Proving Temple's hypothesis for ¹Σ⁺, ³Σ⁺ and ³Π in NeN¹⁵⁺ at R = 0.25 bohr

Two electrons move in the continuum around fixed nuclei: Ne and N are a distance R apart, where R = 0.25. In atomic units Ĥ = h₁ + h₂ + 1/r₁₂, with h = −∇²/2 − 10/r_Ne − 7/r_N. Energies omit the nuclear repulsion, 70/0.25 = 280. The point group is C∞v, of whose rotations about the z axis only multiples of 45° are used to sort the states. In each of the sectors ¹Σ⁺ (totally symmetric), ³Σ⁺ and ³Π (transforming like x), the levels are E₀ ≤ E₁ ≤ …, with each multiplet counted once. How much repulsion must a bound on E₁ keep for Temple's inequality to bound E₀?

Bounds are rounded outwards (lower ones and ρ down, upper ones up). Gaps and widths come from the printed numbers, and the gaps are rounded up.

For a normalized ψ of K symmetrized correlated Gaussians, λ = ⟨Ĥ⟩ is an upper bound and r = (Ĥ − λ)ψ is the residual. If λ < ρ ≤ E₁, then (Ĥ − E₀)(Ĥ − ρ) ≥ 0, which gives Temple's E₀ ≥ λ − ‖r‖²/(ρ − λ). Even with half its kinetic energy, h is certified to stay above −132. So with T the electrons' kinetic energy and any s > 0, Ĥ + c ≥ (T + s)/2 for c = 264 + s/2. Dividing the product by Ĥ + c discounts the residual's short wavelengths, and gives the weighted bound E₀ ≥ λ − μ(ρ + c)/(ρ − λ) for a certified μ ≥ 2⟨r|(T + s)⁻¹|r⟩. Both norms are rounded up far enough to cover the rounding of λ.

The states of h below −11.8 are counted by the eigenvalues above 1 of its Birman–Schwinger kernel. Expanding that in 1300 Sturmians, with a bound on the rest, shows that eigenvalue number 15 is at most 0.915, so there are only 14: 6×σ + 3×π + δ. Gaussian orbitals |i⟩ approximate those, and 3×σ + 2×π more, marked °, allow for correlation. Bounds on their residuals prove h ≥ Σ eᵢ|i⟩⟨i| − 11.8(1 − P), where P projects on all 21. These are the main ones used below, with their radius about the centre of charge, their mean inverse distance from each kind of centre (which shows where they sit) and their e:

orbital | √⟨r²⟩ | ⟨1/r_Ne⟩ | ⟨1/r_N⟩ | e
1σ | 0.179 | 9.34 | 5.24 | −80.714
2σ | 0.267 | 5.16 | 6.93 | −47.325
1π | 0.382 | 3.32 | 3.09 | −30.748
3σ | 0.523 | 2.93 | 2.31 | −26.106
4σ | 0.70 | 2.03 | 2.31 | −18.255
2π | 0.65 | 1.95 | 1.97 | −16.393
3π | 0.88 | 1.61 | 1.54 | −14.441
6σ | 1.1 | 1.45 | 1.25 | −12.839
7σ° | 0.49 | 5.58 | 7.66 | −4.774
4π° | 0.47 | 3.69 | 4.21 | −3.727
8σ° | 0.41 | 5.34 | 5.61 | −3.384
5π° | 0.55 | 4.63 | 3.31 | −2.331
9σ° | 0.55 | 7.97 | 3.81 | 1.482

Without repulsion a configuration has its bare energy, the sum of its e. A state with an electron outside P is only known to lie above −80.714 − 11.8 = −92.514, a ceiling on every bound from these orbitals. Bazley's projection restores part of the repulsion: by Cauchy–Schwarz, 1/r₁₂ is at least the operator that is (Q r₁₂ Q)⁻¹ on a set Q of configurations and 0 elsewhere, so that replacement lowers every level. A bound is set either by an eigenvalue of the matrix inside Q or by something left outside. Q starts from the lowest two configurations. Each later step adds the lowest one outside if that holds the bound down, and otherwise the one that gains most at that step. The first few give a certificate: with their bare energies D on a diagonal and a rounded matrix M ≥ Q r₁₂ Q, completing squares in D + M⁻¹ − x leaves as many negative ones as there are eigenvalues below x. That is done with the exact M⁻¹ and shown rounded, without terms under 0.0005, and rounding M and x can leave it a little below the table's row for the same configurations. The conclusions use each table's last row, and not these short certificates. Each table also shows how far below λ the two bounds on E₀ fall with that ρ, rounded up.

¹Σ⁺ has 9·10/2 (σ⊗σ) + 5·6/2 (π⊗π) + 1·2/2 (δ⊗δ) = 61 configurations. With K = 256 (19 s), λ = −155.5108883, ‖r‖² = 40.0, s = 50, c = 289 and μ = 1.10×10⁻⁵.

added to Q | its bare energy | ρ set by | ρ | ρ − λ | Temple gap | weighted gap
nothing |  | 1σ 2σ | −128.04 | 27.4708883 | 1.46 | 0.0000645
(1σ)² | −80.714 − 80.714 = −161.428 | 1σ 2σ | −128.04 | 27.4708883 | 1.46 | 0.0000645
1σ 2σ | −80.714 − 47.325 = −128.039 | Q's matrix | −124.14 | 31.3708883 | 1.28 | 0.0000579
1σ 7σ° | −80.714 − 4.774 = −85.488 | Q's matrix | −124.00 | 31.5108883 | 1.27 | 0.0000576
1σ 4σ | −80.714 − 18.255 = −98.969 | Q's matrix | −123.74 | 31.7708883 | 1.26 | 0.0000573
2σ 8σ° | −47.325 − 3.384 = −50.709 | Q's matrix | −123.70 | 31.8108883 | 1.26 | 0.0000572
(2σ)² | −47.325 − 47.325 = −94.650 | Q's matrix | −123.67 | 31.8408883 | 1.26 | 0.0000572
all 61 |  | Q's matrix | −123.30 | 32.2108883 | 1.25 | 0.0000566

Dropping the repulsion already gives ρ > λ. For the first three, with x = −124.025:

rows of M | rows of M⁻¹, to four decimals | diagonal of D + M⁻¹ − x
0.223  −0.033  −0.005 | 4.5772  0.6065  0.1389 | −32.8258
−0.033  0.263  −0.061 | 0.6065  4.0117  0.5748 | −0.0023
−0.005  −0.061  0.431 | 0.1389  0.5748  2.4032 | 40.9402

The quadratic form is about 40.940(v₃ + 0.003v₁ + 0.014v₂)² − 32.826(v₁ − 0.018v₂)² + 0.0008v₂². Outside Q nothing is below 1σ 3σ at −106.820, so E₁ ≥ −124.025, against the table's −124.00.

³Σ⁺ has 9·8/2 (σ⊗σ) + 5·4/2 (π⊗π) = 46 configurations. With K = 256 (20 s), λ = −124.730941, ‖r‖² = 38.9, s = 50, c = 289 and μ = 4.07×10⁻⁵.

added to Q | its bare energy | ρ set by | ρ | ρ − λ | Temple gap | weighted gap
nothing |  | 1σ 3σ | −106.82 | 17.910941 | 2.18 | 0.000414
1σ 2σ | −80.714 − 47.325 = −128.039 | 1σ 3σ | −106.82 | 17.910941 | 2.18 | 0.000414
1σ 3σ | −80.714 − 26.106 = −106.820 | Q's matrix | −104.86 | 19.870941 | 1.96 | 0.000378
1σ 6σ | −80.714 − 12.839 = −93.553 | Q's matrix | −104.80 | 19.930941 | 1.96 | 0.000377
1σ 9σ° | −80.714 + 1.482 = −79.232 | Q's matrix | −104.69 | 20.040941 | 1.95 | 0.000375
1π 5π° | −30.748 − 2.331 = −33.079 | Q's matrix | −104.67 | 20.060941 | 1.94 | 0.000374
2σ 4σ | −47.325 − 18.255 = −65.580 | Q's matrix | −104.66 | 20.070941 | 1.94 | 0.000374
all 46 |  | Q's matrix | −104.60 | 20.130941 | 1.94 | 0.000373

Dropping the repulsion already gives ρ > λ. For the first three, with x = −104.797:

rows of M | rows of M⁻¹, to four decimals | diagonal of D + M⁻¹ − x
0.348  −0.012  −0.004 | 2.8763  0.0731  0.0213 | −20.3657
−0.012  0.511  −0.134 | 0.0731  2.0302  0.2729 | 0.0072
−0.004  −0.134  0.998 | 0.0213  0.2729  1.0387 | 12.2827

The quadratic form is about −20.366(v₁ − 0.004v₂ − 0.001v₃)² + 12.283(v₃ + 0.022v₂)² + 0.0014v₂². Outside Q nothing is below 1σ 4σ at −98.969, so E₁ ≥ −104.797.

³Π has 9·5 (σ⊗π) + 5·1 (π⊗δ) = 50 configurations. With K = 256 (28 s), λ = −108.60158, ‖r‖² = 42.6, s = 50, c = 289 and μ = 0.000137. This ψ also reaches ³Φ, which Bazley's bound puts above −92.514.

added to Q | its bare energy | ρ set by | ρ | ρ − λ | Temple gap | weighted gap
nothing |  | 1σ 2π | −97.11 | 11.49158 | 3.71 | 0.00229
1σ 1π | −80.714 − 30.748 = −111.462 | 1σ 2π | −97.11 | 11.49158 | 3.71 | 0.00229
1σ 2π | −80.714 − 16.393 = −97.107 | Q's matrix | −95.52 | 13.08158 | 3.26 | 0.00203
1σ 4π° | −80.714 − 3.727 = −84.441 | Q's matrix | −95.37 | 13.23158 | 3.22 | 0.00201
1σ 5π° | −80.714 − 2.331 = −83.045 | Q's matrix | −95.36 | 13.24158 | 3.22 | 0.00201
2σ 1π | −47.325 − 30.748 = −78.073 | Q's matrix | −95.36 | 13.24158 | 3.22 | 0.00201
1π 4σ | −30.748 − 18.255 = −49.003 | Q's matrix | −95.36 | 13.24158 | 3.22 | 0.00201
all 50 |  | Q's matrix | −95.34 | 13.26158 | 3.22 | 0.00201

Dropping the repulsion already gives ρ > λ. For the first three, with x = −95.372:

rows of M | rows of M⁻¹, to four decimals | diagonal of D + M⁻¹ − x
0.408  −0.020  0.004 | 2.4548  0.0801  0.0074 | −13.6352
−0.020  0.628  −0.162 | 0.0801  1.7686  0.6734 | 0.0336
0.004  −0.162  0.425 | 0.0074  0.6734  2.6096 | 13.5406

The quadratic form is about −13.635(v₁ − 0.006v₂ − 0.001v₃)² + 13.541(v₃ + 0.050v₂)² + 0.0006v₂². Outside Q nothing is below 1σ 3π at −95.155, so E₁ ≥ −95.372, against the table's −95.37.

Below, E₀ is enclosed by λ and the smallest gap. Separate Ritz calculations bound E₁ from above. The width of E₀'s enclosure is given relative to the ionization energy (the ion's ground energy, from a separate trial function, less this level's upper bound: −80.711 + 155.510 = 74.799 for ¹Σ⁺, −80.711 + 124.730 = 44.019 for ³Σ⁺, −80.711 + 108.601 = 27.890 for ³Π).

sector | leading configurations of E₀ → E₁ (uncertified) | E₀ | width | E₁ | E₁ − E₀
¹Σ⁺ | (1σ)² (over 99%) → 1σ 2σ (over 99%) | [−155.5109449, −155.5108883] | 0.000076% | [−123.3, −122.802] | [32.210, 32.709]
³Σ⁺ | 1σ 2σ (over 99%) → 1σ 3σ (over 99%) | [−124.731314, −124.730941] | 0.00085% | [−104.6, −104.557] | [20.130, 20.175]
³Π | 1σ 1π (over 99%) → 1σ 2π (over 99%) | [−108.60359, −108.60158] | 0.0072% | [−95.34, −95.221] | [13.261, 13.383]

The second Ritz value of ψ's Gaussians, −104.520 in ³Σ⁺ and −94.780 in ³Π, is above E₁ and would be a false ρ. The lowest triplet is ³Σ⁺, as the same methods give ³Π ≥ −108.60359, ³Δ ≥ −94.542 and at least −92.514 in every other sector.